Rydberg blockade on an 8-site patch of the honeycomb lattice, at detuning Δ = 1

8 atoms sit on a triangular grid of spacing 1 (dots are empty):
   .   1   .   .
 2   .   3   4
   5   6   .   7
 .   .   8   .
A radius of 1.3 blockades 7 pairs: 1–3, 2–5, 3–4, 3–6, 4–7, 5–6, 6–8. No such pair may be doubly excited. In units of half the Rabi frequency, H = −Σ σˣᵢ − Δk on the allowed configurations, where k counts excited atoms and Δ = 1. Bound the lowest energy E₀.

Bounds, including those on Hψ/ψ, ⟨k⟩ and the cliques' levels, are rounded outwards (lower ones down, upper ones up). Widths come from the printed bounds.

Keeping the blockade only inside the cliques {1,3}, {2,5}, {4,7}, {6,8} enlarges the space, which can only lower the energy. Each clique is then a superatom whose drive grows as √size, with lowest level −(1 + √(1 + 4×2))/2 = −2, so E₀ ≥ −4×2 = −8.

Off-diagonal elements are ≤ 0, so E₀ ≥ min Hψ/ψ for any ψ > 0 (Barta). The N(k) configurations with k excitations leave at most F(k) atoms free to be excited. Take ψ = 1ᵏ. Then Hψ/ψ (last column) is lowest for an excited set that leaves the most free:
k | N | such a set | its free atoms | F | −k − k − F ≥
0 | 1 | {} | {1…8} | 8 | −8
1 | 8 | {1} | {2,4…8} | 6 | −8
2 | 21 | {1,2} | {4,6,7,8} | 4 | −8
3 | 22 | {1,2,4} | {6,8} | 2 | −8
4 | 8 | {1,2,4,6} | {} | 0 | −8
So this ψ gives E₀ ≥ −8.00. From above, ψ = 1.1ᵏ weights the rows by N×1.21ᵏ ≈ 1, 9.68, 30.7, 39.0, 17.1. The unrounded weights give ⟨k⟩ ≥ 2.631, so E₀ ≤ −(1 + 2/1.1)⟨k⟩ ≤ −7.41.

Now let ψ be any function of k. Barta gives E₀ ≥ −8 if every ratio r(k) = ψ(k+1)/ψ(k) has F(k)r(k) ≤ 8 − k − k/r(k−1). Rounding each down:
  r(0) = 8/8 → 1
  r(1) = (8 − 1 − 1/1)/6 → 1
  r(2) = (8 − 2 − 2/1)/4 → 1
  r(3) = (8 − 3 − 3/1)/2 → 1
and finally 8 − 4 − 4/1 ≈ 0 ≥ 0. This is a tridiagonal eigenproblem with squared off-diagonals (k+1)F(k) = 8, 12, 12, 8. Rayleigh's upper bound replaces F(k) by its mean (k+1)N(k+1)/N(k), giving 8, 2²×21/8 ≈ 10.5, 3²×22/21 ≈ 9.43, 4²×8/22 ≈ 5.82.

Barta's and Rayleigh's bounds, each optimized separately, with parameters counted after symmetry and widths relative to the 3.5847 that driving provably gains below −4:
  ψ(k), from the two tridiagonal eigenvalues (4 parameters): [−8.0000, −7.4240], 16%
  a factor per excited atom (4 parameters): [−8.0000, −7.5596], 12%
  × a function of k (7 parameters): [−7.9673, −7.5607], 11%
  × a factor per free atom (9 parameters): [−7.6926, −7.5829], 3.1%
  × pair factors at distance 2 in the blockade graph (12 parameters): [−7.6567, −7.5832], 2.1%
  eigenvector (all 60 configurations): [−7.5848, −7.5847]

Elsewhere ψ(k) gives [−1.80, −1.74] at Δ = −4, [−5.66, −5.19] at Δ = 0, [−10.93, −10.36] at Δ = 2 and [−80.40, −80.29] at Δ = 20. For large Δ the ends approach −4Δ − 8/Δ and −4Δ − 5.82/Δ.